Barta bounds for the even (1,1) level of charges 3 and 1 in a plane at R = 5

An electron in ℝ² has H = −½Δ − 3/r_A − 1/r_B in atomic units, with A and B fixed 5 apart. With ξ = (r_A+r_B)/5 and η = (r_B−r_A)/5, the even (1,1) state is f(ξ)g(η), where f has one node and g has one node. We enclose its energy E without any integral.

Bounds are rounded outwards (lower ones down, upper ones up). Gaps come from the printed bounds.

For E = −(2/25)p², 2r_Ar_B(H−E) acts on fg as the sum of
X = −(ξ²−1)∂² − ξ∂ + p²(ξ²−1) − 20ξ and Y = −(1−η²)∂² + η∂ + p²(1−η²) − 10η.
X's second eigenvalue α and Y's second β grow with p and cancel at this level, so α + β ≥ 0 at some p proves E ≥ −(2/25)p². Barta's inequality, applied between the nodes, keeps them within the ranges of Xf/f and Yg/g for trial functions with the right numbers of nodes. These ratios have poles unless Xf and Yg vanish at the nodes.

From below, take p = 3.39, t = (ξ−1)/(ξ+1) in [0,1), and f = (ξ+1)^(2.45) e^(−3.39ξ)h(t). Then Xf/f has the term (6.78×2.95 − 20)ξ ≥ 0.001, and the rest is −17.836 − 4.7775t − [t(1−t)²h″ + (0.5 − 10.66t − 3.4t²)h′]/h. Put h = (t−0.047)exp(∫v dt) with v ≈ 0.0999, which makes Xf vanish at 0.047. That makes the rest
−7.2477 + 0.0680t + 0.1599t² − 0.0100t³,
which runs from −7.2477 at t = 0 to −7.0298 at 1. Adding the ξ term's 0.001, α ≥ −7.247.
Put g = (η−0.93)exp(∫v dη) with v = ℓ + (η−0.93)(0.1), where ℓ ≈ 3.4419 has the least degree that makes Yg vanish at 0.93. Then Yg/g = 11.4921 − 10η − 11.4921η² − (1−η²)(11.3151 + 0.6698η + 0.01η²) + η(3.3489 + 0.1η) − (−7.2019 − 6.8838η − 0.2η²), the last bracket coming from differentiating the factor (η−0.93). That is
7.3789 − 0.4371η + 0.1130η² + 0.6698η³ + 0.01η⁴,
whose turning and end values are 7.2692 at η = −1, 7.5434 at −0.53, 7.2652 at 0.41 and 7.7346 at 1. So β ≥ 7.265, α + β ≥ 0.018, and E ≥ −(2/25)(3.39)² ≥ −0.9194. Here and below, coefficients are shown rounded, but each step and value uses the exact ones.

From above, take p = 3.36, and f = (ξ+1)^(2.476) e^(−3.36ξ)h(t). Then Xf/f has the term (6.72×2.976 − 20)ξ ≤ −0.00128, and the rest is −17.8767 − 4.8926t − [t(1−t)²h″ + (0.5 − 10.488t − 3.452t²)h′]/h. Put h = (t−0.0477)exp(∫v dt) with v ≈ 0.0940, which makes Xf vanish at 0.0477. That makes the rest
−7.4415 − 0.0966t + 0.1541t² − 0.0088t³,
whose turning and end values are −7.4415 at t = 0, −7.4570 at 0.32 and −7.3928 at 1. Adding the ξ term's −0.00128, α ≤ −7.394.
Put g = (η−0.928)exp(∫v dη) with v = ℓ + (η−0.928)(0.004), where ℓ ≈ 3.3426 has the least degree that makes Yg vanish at 0.928. Then Yg/g = 11.2896 − 10η − 11.2896η² − (1−η²)(11.1519 + 0.0267η + (2×10⁻⁵)η²) + η(3.3388 + 0.004η) − (−7.1958 − 6.6851η − 0.008η²)
= 7.3335 − 0.0028η − 0.1257η² + 0.0267η³ + (2×10⁻⁵)η⁴,
whose turning and end values are 7.1838 at η = −1, 7.3335 at −0.01 and 7.2317 at 1. So β ≤ 7.334, α + β ≤ −0.06, and E ≤ −(2/25)(3.36)² ≤ −0.9031.

At p = 3.39, α's floor −7.247 becomes −28.48 with the node 0.047 at 0.037 and −9.65 with the node 0.047 at 0.057. At p = 3.39, β's floor 7.265 becomes 0.29 with the node 0.93 at 0.88, −115.34 with the node 0.93 at 0.98 and 6.97 without the coefficient 0.1. Without (ξ+1)^(2.45), Xf/f would fall like −16.61ξ and give no bound.

Tuning p, the nodes and the polynomials in the two exponents, of the listed degrees in t and η, gives these bounds on E. It starts from a fit to the finite-difference results below. The slack is how far the floors lie under α and β at the true p.
degrees | lower | upper | gap/(−E) | slack under α, β | time
1, 1 | −0.923 | −0.910 | 1.4% | 0.002, 0.2 | 90 ms
1, 2 | −0.9143 | −0.9103 | 0.44% | 0.002, 0.06 | 0.1 s
2, 3 | −0.91183 | −0.91114 | 0.076% | 0.0001, 0.01 | 0.1 s
2, 4 | −0.91136 | −0.91115 | 0.023% | 0.0001, 0.004 | 0.2 s
3, 5 | −0.911216 | −0.911165 | 0.0056% | <10⁻⁶, 0.0009 | 0.1 s
4, 7 | −0.9111783 | −0.9111713 | 0.00077% | <10⁻⁶, 9×10⁻⁵ | 0.2 s
5, 9 | −0.91117440 | −0.91117341 | 0.00011% | <10⁻⁶, 9×10⁻⁶ | 0.3 s

Finite differences, uncertified, give E ≈ −0.911174 and α = −β ≈ −7.342, with f vanishing at t ≈ 0.047 and g vanishing at η ≈ 0.928.